Two-mode Dicke model of 5 + 10 qubits with a diamagnetic term and a direct dipole coupling

Qubits with Pauli matrices X, Y, Z form groups of N = 5 and 10, and Σₛ sums over group s. They couple to two untruncated modes through q = a + a†, q′ = b + b† and yₛ = ΣₛXᵢ/√Nₛ. In units of a's quantum,
H = a†a + b†b + 0.125Σ₁Zᵢ + 0.5Σ₂Zᵢ + 0.25q² + 0.2qy₁ + 0.3qy₂ − 0.4q′y₁ + 0.2q′y₂ + 0.5y₁y₂.
Enclose the ground energy E over all spin sectors, and ⟨q²⟩.

Bounds are rounded outwards (lower ones down, upper ones up), and product states' energies are rounded up. Gaps come from the printed numbers.

With |A|² = A†A, a†a = |a − a†|²/4 + q²/4 − 1/2, so the commuting coordinates x = (q, q′, y₁, y₂) have the potential xᵀKx/4, with K = [2, 0, 0.4, 0.6; 0, 1, −0.8, 0.4; 0.4, −0.8, 0, 1; 0.6, 0.4, 1, 0]. The qubits' splittings are Δ = 0.25, 1. If each group were an oscillator (Holstein–Primakoff), the squared frequencies would be the eigenvalues of diag(1, 1, 0.25, 1)(K + diag(0, 0, 0.25, 1)), so z⁴ − 4.0625z³ + 4.28z² − 0.25z − 0.8751 = 0 and z ≈ −0.365, 0.808, 1.26, 2.36. A negative root means that ⟨X⟩ = 0 is unstable at large N, so there is no estimate. A product state with ⟨X⟩ = 0.992, −0.738, and each mode in its best Gaussian state, gives E ≤ −7.7004. Ritz's method on 19800 permutation-symmetric states about ⟨X⟩ = 0 gives E ≤ −7.7205, a gain of C ≈ 0.0201.

From below, subtract |A|²/4 for one operator A on each mode and each qubit, as if the ground state were a Gaussian in x.
For a: A = (a − a†) + 1.404q − 0.009q′ + 0.158y₁ + 0.293y₂. Its commutator leaves (1.404 − 1)/2 = 0.202.
For b: A = (b − b†) − 0.009q + 0.989q′ − 0.945y₁ + 0.248y₂. Its commutator leaves (0.989 − 1)/2 = −0.0055.
For a qubit of group 1: A = −icY + 1.407(X − y₁/√5) + (0.006q − 0.039q′ + 0.133y₁ + 0.074y₂)/√5. Its own X has the weight 1.407 + (0.133 − 1.407)/5 = 1.1522, so c = 0.25/1.1522 ≈ 0.21698 makes the commutator supply 0.125Z. In the sum over the group, Σ(X − y/√N)² = N − y² and its cross terms cancel, so the group costs 5(c² + 1.407²)/4 ≤ 2.5335.
For a qubit of group 2: A = −icY + 1.22(X − y₂/√10) + (0.164q + 0.139q′ + 1.02y₁ + 1.155y₂)/√10. Its own X has the weight 1.22 + (1.155 − 1.22)/10 = 1.2135, so c = 1/1.2135 ≈ 0.82406, and the cost is 10(c² + 1.22²)/4 ≤ 5.4187.
Let W's rows be the linear forms in x that end each A. What is left of K is
K + diag(0, 0, 1.407², 1.22²) − WᵀW = [0.001771, −0.001025, 0.001585, 0.000996; −0.001025, 0.000956, −0.000566, −0.000294; 0.001585, −0.000566, 0.003571, 0.000124; 0.000996, −0.000294, 0.000124, 0.001546].
That is positive semidefinite, with the nonzero pivots 0.0018, 3.6e-4, 0.0018, 1.7e-4, so E ≥ 0.202 − 0.0055 − 2.5335 − 5.4187 = −7.7557.

With more digits, and with parts of W left out:
restriction | lower bound | gap/C | time
no x in the modes' A (adiabatic) | −8.911 | 59 | 10 ms
W diagonal | −8.739 | 51 | 10 ms
no q or q′ in the qubits' A | −7.764 | 2.2 | 20 ms
no y in the modes' A | −8.212 | 24 | 10 ms
no restriction | −7.7480 | 1.4 | 20 ms

Re-optimized squares give H + 0.05q² ≥ −7.7094 and H − 0.05q² ≥ −7.7894. Subtracting E ≤ −7.7205 and dividing shows 0.222 ≤ ⟨q²⟩ ≤ 1.378 in the ground state, where a's vacuum has 1.

With one thing changed, and C taken afresh in each row:
change | product state's ⟨X⟩ | its energy | oscillator estimate | E | gap/C
mode–qubit couplings × 0.25 | 0.961, −0.573 | −6.104 | unstable | [−6.150, −6.116] | 2.8
× 0.5 | 0.974, −0.613 | −6.394 | unstable | [−6.439, −6.407] | 2.5
× 0.75 | 0.986, −0.67 | −6.914 | unstable | [−6.959, −6.930] | 1.8
× 1.5 | 0.997, −0.859 | −10.215 | unstable | [−10.269, −10.236] | 1.6
× 2 | 0.999, −0.93 | −14.104 | unstable | [−14.156, −14.119] | 2.5
each N × 4 | 0.992, −0.738 | −31.423 | unstable | [−31.467, −31.442] | 1.3
each N × 20 | 0.992, −0.738 | −157.943 | unstable | [−157.986, −157.963] | 1.2